Temple's bound for Li₂He₄H₂¹⁵⁺ as a piece of the simple cubic lattice

Nuclei 1–8, of charges 3, 2, 2, 1, 1, 2, 2, 3, are fixed at (0,0,1), (0,1,1), (1,0,1), (1,1,0), (1,1,1), (1,2,1), (2,1,1) and (2,2,1), in units of 1.2. An electron in ℝ³, at distances r₁, …, r₈ from them, has H = −½Δ − 3/r₁ − 2/r₂ − 2/r₃ − 1/r₄ − 1/r₅ − 2/r₆ − 2/r₇ − 3/r₈ in atomic units. We enclose its ground energy E from a trial function's mean ⟨H⟩ and variance σ².

Bounds are rounded outwards (lower ones down, upper ones up), and gaps come from the printed numbers. Each basis's ⟨H⟩ and Eckart's numerator are rounded up, and ρ and Eckart's denominator down.

The point group C₂v makes the sites within {1,8} and {2,3,6,7} equivalent. The distances, which the sums use unrounded, are
site | to 1 | to 2 | to 3 | to 4 | to 5 | to 6 | to 7 | to 8 | others' charge/distance, summed | ⟨H⟩ in its 1s orbital
1 | 0 | 1.2 | 1.2 | 2.08 | 1.70 | 2.68 | 2.68 | 3.39 | 6.78 | −11.3
2 | 1.2 | 0 | 1.70 | 1.70 | 1.2 | 1.70 | 2.4 | 2.68 | 8.23 | −10.1
4 | 2.08 | 1.70 | 1.70 | 0 | 1.2 | 1.70 | 1.70 | 2.08 | 8.43 | −8.20
5 | 1.70 | 1.2 | 1.2 | 1.2 | 0 | 1.2 | 1.2 | 1.70 | 11.0 | −9.72

The ground state has no node, so the group leaves it unchanged, and all trial functions below are invariant too. If ρ is at most the next level of that symmetry, then ⟨(H−E)(H−ρ)⟩ ≥ 0, so E ≥ ⟨H⟩ − σ²/(ρ − ⟨H⟩) once ⟨H⟩ < ρ. Birman–Schwinger with N Sturmian shells on each of the 8 sites and a bounded tail certifies these floors under the first three such levels:
N | lowest | second | third | time
2 | −26.9 | −22.3 | −18.1 | 50 ms
4 | −16.0 | −12.6 | −10.5 | 60 ms
6 | −13.2 | −11.4 | −8.96 | 0.2 s
8 | −12.3 | −11.1 | −8.70 | 0.4 s
12 | −12.01 | −10.77 | −8.648 | 6.0 s
So take ρ = −10.8.

As a first trial function u, add up
e^(−0.5rᵢ²) + 10e^(−4rᵢ²) for i = 1,8;
−e^(−0.5rᵢ²) + 4e^(−4rᵢ²) for i = 2,3,6,7;
5e^(−0.5r₅²) + 4e^(−4r₅²).
With T = −½Δ and V = T − H, normalized u has ⟨T⟩ = 2.338, ⟨V⟩ = 13.787, ‖Tu‖² = 19.4, 2⟨Tu,Vu⟩ = 89.0 and ⟨V²⟩ = 215.4. So ⟨H⟩ is in [−11.449, −11.448] and σ² = ‖Hu‖² − ⟨H⟩² ≈ 19.4 − 89.0 + 215.4 − 131.1, from unrounded integrals, is at most 14.8, which gives E ≥ −11.449 − 14.8/0.648 ≥ −34.3.

Now give each site Gaussians with exponents 0.1×2.5ʲ, j = 0–31 for s, 1–10 for p, 1–6 for d and 2–4 for f, and keep their combinations of that symmetry; the interval integrals take 39 s. Temple uses the Ritz vector, and Lehmann's bound is Temple's maximized over the basis, which grows in j or in angular momentum, whichever gives the smaller σ². The split is the percentage of σ² within 0.06 of a site, from 0.06 to 0.6, and beyond 0.6 (uncertified).
basis | size | ⟨H⟩ | σ² ≤ | split | Temple | Lehmann | its gap/(−E)
s, j≤3 | 16 | −11.46 | 6.71 | 35/51/14 | −21.7 | −18.4 | 58%
sp, j≤3 | 37 | −11.58 | 6.40 | 39/52/9 | −19.8 | −16.7 | 43%
spd, j≤3 | 73 | −11.62 | 6.93 | 42/51/7 | −20.1 | −16.4 | 40%
spdf, j≤3 | 103 | −11.64 | 7.31 | 43/50/7 | −20.4 | −16.3 | 39%
spdf, j≤6 | 187 | −11.89 | 9.07 | 88/12/<1 | −20.3 | −14.2 | 19%
spdf, j≤10 | 231 | −11.915 | 2.07 | 99/1/<1 | −13.78 | −12.49 | 4.8%
spdf, j≤15 | 251 | −11.915 | 0.222 | 100/<1/<1 | −12.12 | −12.03 | 0.97%
spdf, j≤20 | 271 | −11.9159 | 0.0232 | 96/2/2 | −11.937 | −11.935 | 0.16%
spdf, j≤25 | 291 | −11.91596 | 0.00314 | 74/12/14 | −11.9188 | −11.9186 | 0.022%
spdf, j≤31 | 315 | −11.915963 | 0.00101 | 19/37/44 | −11.91687 | −11.91668 | 0.0060%
In the last row Temple's bound is 0.00101/1.12 ≈ 0.00090 under ⟨H⟩, and beats the Sturmian floor −12.01.

Raising the top exponent from 93132 to 9.1×10⁶ divides σ² by 9.6 and lifts Temple's bound by 0.18, while the unrounded ⟨H⟩ moves by 9×10⁻⁸. A missing cusp costs variance in proportion to (charge × ψ)² at the site. The best ψ has |ψ| = 1.4 at {1,8}, |ψ| = 0.45 at {2,3,6,7}, |ψ| = 0.095 at {4} and |ψ| = 0.46 at {5}, which, counting every site, predicts shares of 91%, 8%, <1% and 1%; within 0.06 of the sites, the row spdf, j≤15 has 91%, 9%, <1% and <1% (rounded to total 100%). In the row spdf, j≤6, Lehmann's vector cuts Temple's error, measured from −11.915963, 3.7-fold although only 66% of it is the wanted state; 34% is the last row's second Ritz state, at −10.7.

Leaving out some of the 315 functions moves the two unrounded bounds as follows:
left out | ⟨H⟩ rises by | Lehmann falls by
j>10 | 8.2×10⁻⁵ | 0.57
exponents up to 0.25 | 2.1×10⁻⁶ | 5.0×10⁻⁵
p | 0.0073 | 0.14
d | 0.0060 | 0.059
f | 0.00021 | 0.0040
those on {1,8} | 0.26 | 0.20
those on {2,3,6,7} | 0.059 | 0.36
those on {4} | 0.00023 | 0.0060
those on {5} | 0.0044 | 0.042

The second level's floor from N = 4, −12.6, is under E itself and can't serve as ρ. With ρ = −11.4 from N = 6, Temple's last gap would be 0.0020 in place of 0.00090. Ignoring symmetry, ρ couldn't exceed the first excited level, about −11.691 (uncertified), which would widen the gap at least 4.9-fold. Lehmann's method with two levels under ρ = −8.65 gives E ≥ −11.91621. Its floor for the second level of this symmetry, with the second Ritz value, puts that level in [−10.65265, −10.65239], which is [1.26331, 1.26382] above E. By Eckart's inequality, at most (⟨H⟩ − E)/(ρ − E) ≤ 0.00025/1.11 ≤ 0.00023 of the last Ritz vector's squared norm lies outside the true state. Altogether −11.91621 ≤ E ≤ −11.915963.